BHe⁶⁺ at a bond length of 3, 5gπ state: a lower bound for an excited state, by cutting at its nodes

An electron moves around two fixed nuclei on the z axis: A, of charge 5, at z = −1.5, and B, of charge 2, at z = 1.5. The boron nucleus is A, not B. The electron's distances are a from A and b from B. In atomic units, without the constant Coulomb energy between A and B,
  H = −∇²/2 + V, with V = −5/a − 2/b.
Use the prolate spheroidal coordinates λ = (a + b)/3 and μ = (a − b)/3, and let p = λ² − μ², so that λ ≥ 1, −1 ≤ μ ≤ 1 and V = 2μ/p − 14λ/(3p). The eigenfunctions with angular momentum 1 about the axis can be taken to be (x + iy) times a function of λ times a function of μ. E is the energy of the one with no nodes in λ and three nodes in μ, named here by its united-atom limit. Numerically, E ≈ −1.07047 (computed). The task is to prove E ≥ −1.075 without a basis set.

With the factor x + iy taken out, 4.5p(H + 1.075) acts as the sum of
  L = −(λ² − 1)∂²/∂λ² − 4λ∂/∂λ + 4.8375λ² − 21λ and
  M = −(1 − μ²)∂²/∂μ² + 4μ∂/∂μ + 9μ − 4.8375μ².
Let F be L's eigenvalue with no nodes, and G be M's with three nodes. If −1.075 is replaced by a higher energy, F + G falls, because p > 0, and it vanishes at E. So the claim is that F + G ≥ 0. Numerically F ≈ −16.0540 and G ≈ 16.1364, so the two lower bounds can afford to lose 0.0824 between them.

To bound an eigenvalue with n nodes, cut the range at any n points. Vanishing there is n conditions, so by the min–max principle the eigenvalue is at least the lowest of the pieces' own lowest eigenvalues, for functions that vanish at the cuts. Nothing is lost if the cuts are at the true nodes. By Barta's inequality, a piece's lowest eigenvalue is at least the infimum of w = Lφ/φ, or Mφ/φ, for any smooth φ that is positive inside it. Take φ to be exp(−S) times a factor that vanishes at the cuts, with separate coefficients in S on each piece. Each round works on one variable, and first tries moving its cuts, if any are free to move. If there are none, or that wins back too little of the loss, it adds a term instead. The terms to try are drawn at random from a short list, with some constants sized from the computed mean of λ. They are judged by the total over the pieces, since moving the cuts can share out a gain. Optimized values are only computed. The losses come from the printed numbers, as does the final percentage, which is rounded up.

λ needs no cut.
On λ ≥ 1, with φ = exp(−αλ),
  w = −α²(λ² − 1) + (4α − 21)λ + 4.8375λ².
The best choice is α ≈ 1.09, for which inf w ≈ −17.78.

First cut μ at the nodes of the united atom's spherical harmonic, μ = −0.65, 0 and 0.65.
On −1 ≤ μ ≤ −0.65, with φ = (−0.65 − μ) exp(−αμ),
  w = −α²(1 − μ²) + (9 − 4α)μ − 4.8375μ² − 2α(1 − μ²)/(−0.65 − μ) − 4μ/(−0.65 − μ).
The best choice is α ≈ 2.12, for which inf w ≈ 5.9.
On −0.65 ≤ μ ≤ 0, with φ = −μ(0.65 + μ) exp(−αμ),
  w = −α²(1 − μ²) + (9 − 4α)μ − 4.8375μ² + (−2 + 2.6μ + 10μ²)/(μ(0.65 + μ)) − 2α(1 − μ²)(−0.65 − 2μ)/(μ(0.65 + μ)).
The best choice is α ≈ 1.23, for which inf w ≈ 13.7.
On 0 ≤ μ ≤ 0.65, with φ = μ(0.65 − μ) exp(−αμ),
  w = −α²(1 − μ²) + (9 − 4α)μ − 4.8375μ² − (−2 − 2.6μ + 10μ²)/(μ(0.65 − μ)) + 2α(1 − μ²)(0.65 − 2μ)/(μ(0.65 − μ)).
The best choice is α ≈ −0.802, for which inf w ≈ 19.8.
On 0.65 ≤ μ ≤ 1, with φ = (μ − 0.65) exp(−αμ),
  w = −α²(1 − μ²) + (9 − 4α)μ − 4.8375μ² + 2α(1 − μ²)/(μ − 0.65) + 4μ/(μ − 0.65).
The best choice is α ≈ −1.67, for which inf w ≈ 21.4.

Round 1. The bounds lose 1.7 on F and 10 on G, so work on G. The lowest piece is −1 ≤ μ ≤ −0.65. A piece's level rises as it shrinks, so adjust the cuts numerically, towards equal bounds. Rounded, the new cuts are at μ = −0.7684, −0.2239 and 0.5146, and inf w on the pieces is 15.63, 15.64, 15.63 and 15.63.

Round 2. The bounds lose 1.7 on F and 0.51 on G, so work on F. The best S is about 1.1λ, for which w is −12.7, −15.5, −17.7, 0.0 and 131.4 at λ = 1.1, 1.5, 2.4, 4.5 and 8.7. Try another term in S:
  term | inf w
  1/λ | −16.71
  λ² | not tried, as it would send w to −∞ for large λ
  ln(1 + λ) | −16.44
Keep ln(1 + λ), so that S = αλ + β ln(1 + λ).

Round 3. The bounds lose 0.39 on F and 0.51 on G, so work on G. An attempt to move the cuts gains little. The piece whose bound is furthest below its own computed level is −0.2239 ≤ μ ≤ 0.5146, where the best S is about −0.17μ, for which w is 48.12, 16.84, 15.64, 16.25 and 19.14 at μ = −0.19, −0.02, 0.15, 0.31 and 0.46. Try another term in S:
  term | inf w on each piece
  ln(2 + μ) | 15.951, 15.851, 16.155, 15.881
  μ⁶ | 15.911, 15.719, 15.640, 15.762
  ln(2 − μ) | 15.997, 15.954, 15.940, 15.819
  μ⁴ | 15.945, 15.785, 15.682, 15.804
Keep ln(2 + μ), which has the highest total, so that S = αμ + β ln(2 + μ).

Round 4. The bounds lose 0.39 on F and 0.29 on G, so work on F. The best S is about 2.199λ − 3.53 ln(1 + λ), for which w is −14.86, −15.96, −16.35, −12.94 and −1.41 at λ = 1.1, 1.5, 2.4, 4.5 and 8.7. Try another term in S:
  term | inf w
  λ³ | not tried, as it would send w to −∞ for large λ
  1/(1 + λ) | −16.0713
  ln(λ) | −16.0555
  1/(3 + λ) | −16.3211
  ln(3 + λ) | −16.0848
Keep ln(λ), so that S = αλ + β ln(1 + λ) + γ ln(λ).

Round 5. The bounds lose 0.0015 on F and 0.29 on G, so work on G. The lowest piece is −0.7684 ≤ μ ≤ −0.2239. A piece's level rises as it shrinks, so adjust the cuts numerically, towards equal bounds. Rounded, the new cuts are at μ = −0.7684, −0.2254 and 0.5169, and inf w on the pieces is 15.951, 15.958, 15.950 and 15.955.

Round 6. The bounds lose 0.0015 on F and 0.19 on G, so work on G. An attempt to move the cuts gains little. The piece whose bound is furthest below its own computed level is −0.2254 ≤ μ ≤ 0.5169, where the best S is about 0.9297μ − 2.5 ln(2 + μ), for which w is 31.60, 16.21, 16.04, 16.38 and 16.57 at μ = −0.19, −0.02, 0.15, 0.31 and 0.46. Try another term in S:
  term | inf w on each piece
  ln(1 + μ²) | 16.041, 16.169, 16.049, 16.019
  μ⁶ | 16.034, 16.125, 16.120, 16.008
  μ³ | 16.030, 16.123, 16.266, 16.015
Keep μ³, which has the highest total, so that S = αμ + β ln(2 + μ) + γμ³.

Round 7. The bounds lose 0.0015 on F and 0.12 on G, so work on G. The lowest piece is 0.5169 ≤ μ ≤ 1. A piece's level rises as it shrinks, so adjust the cuts numerically, towards equal bounds. Rounded, the new cuts are at μ = −0.76896, −0.22618 and 0.51965, and inf w on the pieces is 16.103, 16.104, 16.104 and 16.104.

The bounds are now about −16.0555 and 16.1033, whose sum is safely positive. So it is enough to prove F ≥ −16.08 and G ≥ 16.08. On each piece, try subsets of the terms, and keep the fewest that leave room for rounding. Round their coefficients one at a time, optimizing the rest again. With these rounded coefficients, each piece's inequality is one for a polynomial on an interval, and is proved by Bernstein subdivision:
  λ ≥ 1: φ = exp(−S) with S = 2.198λ − 1.24 ln(1 + λ) − 1.55 ln(λ) gives w ≥ −16.08
  −1 ≤ μ ≤ −0.76896: φ = (−0.76896 − μ) exp(−S) with S = −4.52μ + 16.7 ln(2 + μ) − 3μ³ gives w ≥ 16.08
  −0.76896 ≤ μ ≤ −0.22618: φ = (0.76896 + μ)(−0.22618 − μ) exp(−S) with S = 8.13μ − 10.7 ln(2 + μ) + 1.4μ³ gives w ≥ 16.08
  −0.22618 ≤ μ ≤ 0.51965: φ = (0.51965 − μ)(0.22618 + μ) exp(−S) with S = 2.102μ − 5 ln(2 + μ) − 0.3μ³ gives w ≥ 16.08
  0.51965 ≤ μ ≤ 1: φ = (μ − 0.51965) exp(−S) with S = 4.52μ − 14.5 ln(2 + μ) − 0.2μ³ gives w ≥ 16.08
Hence F + G ≥ 0, and E ≥ −1.075, which is within 0.43% of the computed E.